One electron on the bare nuclei of C₃H₅NO (SMILES CCN=C=O)

The 10 nuclei of C₃H₅NO are fixed by this idealized Z-matrix, in bohr and degrees:
C1
C2 C1 2.85
N3 C2 2.75 C1 108
C4 N3 2.2 C2 114 C1 180
O5 C4 2.2 N3 180
H6 C1 2.05 C2 110 N3 180
H7 C1 2.05 C2 111 N3 60
H8 C1 2.05 C2 111 N3 −60
H9 C2 2.05 C1 109 H6 −60
H10 C2 2.05 C1 109 H6 60
One nonrelativistic electron in ℝ³ has H = −½Δ − Σ Zᵢ/rᵢ in atomic units. We enclose the deepest levels of this ion, C₃H₅NO³⁷⁺.

Bounds are rounded outwards (lower ones down, upper ones up). Percentages come from the printed numbers.

Near a nucleus Z, the other 9 attract by Φ + U₁ + U₂ + …, where the multipole Uₗ has the angular mean square (Mₗrˡ)²/(2l+1), so M₁ is the field. Its 1s level should be near e = −Z²/2 − Φ. Distances are shown rounded, but all sums use them unrounded.
C1: Φ = 6/2.85 + 7/4.53 + 6/6.54 + 8/8.64 + 3×1/2.05 + 2×1/4.02 ≈ 7.455, so e ≈ −25.455. The fields, 0.74 from C2, 0.34 from N3, 0.24 from H6, 0.24 from H7 and 5 more, combine to M₁ = 1.13; M₂ = 0.245 and M₃ = 0.201.
C2: Φ = 6/2.85 + 7/2.75 + 6/4.16 + 8/6.06 + 1/4.04 + 2×1/4.06 + 2×1/2.05 ≈ 9.127, so e ≈ −27.127. The fields, 0.93 from N3, 0.74 from C1, 0.35 from C4, 0.24 from H9 and 5 more, combine to M₁ = 1.00; M₂ = 0.330 and M₃ = 0.255.
N3: Φ = 6/4.53 + 6/2.75 + 6/2.2 + 8/4.4 + 1/6.32 + 2×1/5.02 + 2×1/3.96 ≈ 9.113, so e ≈ −33.613. The fields, 1.2 from C4, 0.79 from C2, 0.41 from O5, 0.29 from C1 and 5 more, combine to M₁ = 1.40; M₂ = 0.714 and M₃ = 0.334.
C4: Φ = 6/6.54 + 6/4.16 + 7/2.2 + 8/2.2 + 1/8.14 + 2×1/7.08 + 2×1/4.79 ≈ 10.000, so e ≈ −28.000. The fields, 1.7 from O5, 1.4 from N3, 0.35 from C2, 0.14 from C1 and 5 more, combine to M₁ = 0.452; M₂ = 1.47 and M₃ = 0.047.
O5: Φ = 6/8.64 + 6/6.06 + 7/4.4 + 6/2.2 + 1/10.1 + 2×1/9.21 + 2×1/6.32 ≈ 6.635, so e ≈ −38.635. The fields, 1.2 from C4, 0.36 from N3, 0.16 from C2, 0.080 from C1 and 5 more, combine to M₁ = 1.90; M₂ = 0.681 and M₃ = 0.278.

Cutting space into disjoint balls and their exterior, with Neumann conditions, lowers every level. For a nucleus alone in a ball of radius d, the slopes of hydrogen's regular s and p solutions at Zd give floors, in units of Z²: O (d = 1) has its first two levels above −0.501×64 and −0.159×64; N (d = 0.8) has its first two levels above −0.503×49 and −0.181×49; C (d = 0.8) has its first two levels above −0.509×36 and −0.193×36; H (d = 0.6) has no level under −2.557. In C4's ball the others attract by at most Σ Z/(distance − 0.8) ≈ 6/5.74 + 6/3.36 + 7/1.4 + 8/1.4 + 1/7.34 + 2×1/6.28 + 2×1/3.99, which rounds up to 14.5. The exterior's potential is harmonic, so it is lowest on some ball's surface. For each ball, here are that attraction, the floors under its first two levels, and the floor under the potential on its surface.
ball | others | first | second | surface
C1 | 9.9 | −28.3 | −16.9 | −17.4
C2 | 12.4 | −30.8 | −19.4 | −19.9
N3 | 12.5 | −37.2 | −21.4 | −21.3
C4 | 14.5 | −32.9 | −21.5 | −22.0
O5 | 9.8 | −41.9 | −20.0 | −17.8
H9 (the worst H) | 11.9 | −14.5 | – | −13.6
So at most 5 levels lie under ρ = −22, set by C4's surface, and the ground energy is at least −41.9, against −722 for the united atom.

With that count, Temple's lower bound lies about σ²/(−22 − e) under the energy of a trial function with variance σ². A plain 1s has σ² ≈ M₁²/Z² + 9M₂²/2Z⁴ + 45M₃²/Z⁶. The factor 1 + Σ Uₗ(1/(lZ²) + r/((l+1)Z)), over l ≤ L, cancels those multipoles and gains about 9M₁²/4Z⁴ + 15M₂²/2Z⁶ + 525M₃²/8Z⁸.
C1: σ² ≈ 1.13²/36 + 0.245²/288 + 0.201²/1037 ≈ 0.036, and with every remainder bounded it is at most 0.037, costing 0.037/3.46 = 0.011. Polarizing gains 0.0022 + 9.6×10⁻⁶ + 1.6×10⁻⁶, and leaves σ² ≤ 0.00046, 0.00012, 6.0×10⁻⁵ for L = 1, 2, 3.
C2: σ² ≈ 1.00²/36 + 0.330²/288 + 0.255²/1037 ≈ 0.028, and with every remainder bounded it is at most 0.029, costing 0.029/5.13 = 0.0057. Polarizing gains 0.0017 + 1.8×10⁻⁵ + 2.5×10⁻⁶, and leaves σ² ≤ 0.00057, 0.00013, 4.2×10⁻⁵ for L = 1, 2, 3.
N3: σ² ≈ 1.40²/49 + 0.714²/534 + 0.334²/2614 ≈ 0.041, and with every remainder bounded it is at most 0.042, costing 0.042/11.6 = 0.0036. Polarizing gains 0.0018 + 3.2×10⁻⁵ + 1.3×10⁻⁶, and leaves σ² ≤ 0.0011, 9.5×10⁻⁵, 3.6×10⁻⁵ for L = 1, 2, 3.
C4: σ² ≈ 0.452²/36 + 1.47²/288 + 0.047²/1037 ≈ 0.013, and with every remainder bounded it is at most 0.014, costing 0.014/6.00 = 0.0023. Polarizing gains 0.00035 + 0.00035 + 8.6×10⁻⁸, and leaves σ² ≤ 0.0081, 0.00016, 0.00016 for L = 1, 2, 3.
O5: σ² ≈ 1.90²/64 + 0.681²/910 + 0.278²/5825 ≈ 0.057, and with every remainder bounded it is at most 0.058, costing 0.058/16.6 = 0.0035. Polarizing gains 0.0020 + 1.3×10⁻⁵ + 3.0×10⁻⁷, and leaves σ² ≤ 0.00073, 5.4×10⁻⁵, 3.5×10⁻⁵ for L = 1, 2, 3.

Lehmann's method treats the 5 functions together: if (H−λ)(H−ρ) is negative on the span of m of them, m levels lie between λ and ρ. Terms between sites are bounded by Cauchy–Schwarz. This and Ritz's upper bounds take 0.6 s of interval arithmetic. The table has each level's enclosure without polarization, its widths before rounding as L grows, and the best enclosure.
level | near | L=0 | widths at L=1, 2, 3 | best | width/Φ
1 | O5 | [−38.6381, −38.6345] | 4×10⁻⁵, 3×10⁻⁶, 2×10⁻⁶ | [−38.636573, −38.636570] | 5×10⁻⁵%
2 | N3 | [−33.6167, −33.6131] | 9×10⁻⁵, 8×10⁻⁶, 3×10⁻⁶ | [−33.614984, −33.614980] | 4×10⁻⁵%
3 | C4 | [−28.0020, −27.9996] | 0.001, 3×10⁻⁵, 3×10⁻⁵ | [−28.00044, −28.00039] | 0.0005%
4 | C2 | [−27.1326, −27.1269] | 0.0001, 2×10⁻⁵, 8×10⁻⁶ | [−27.128728, −27.128718] | 0.0001%
5 | C1 | [−25.466, −25.454] | 0.0001, 3×10⁻⁵, 2×10⁻⁵ | [−25.45720, −25.45717] | 0.0004%

The C levels spread over at least 2.54, from C4 up to C1. To more digits C1's e is in [−25.4549347, −25.4549346], so level 5 lies between 0.00223 and 0.00227 below it. The balls' −41.9 was 8.4% too low.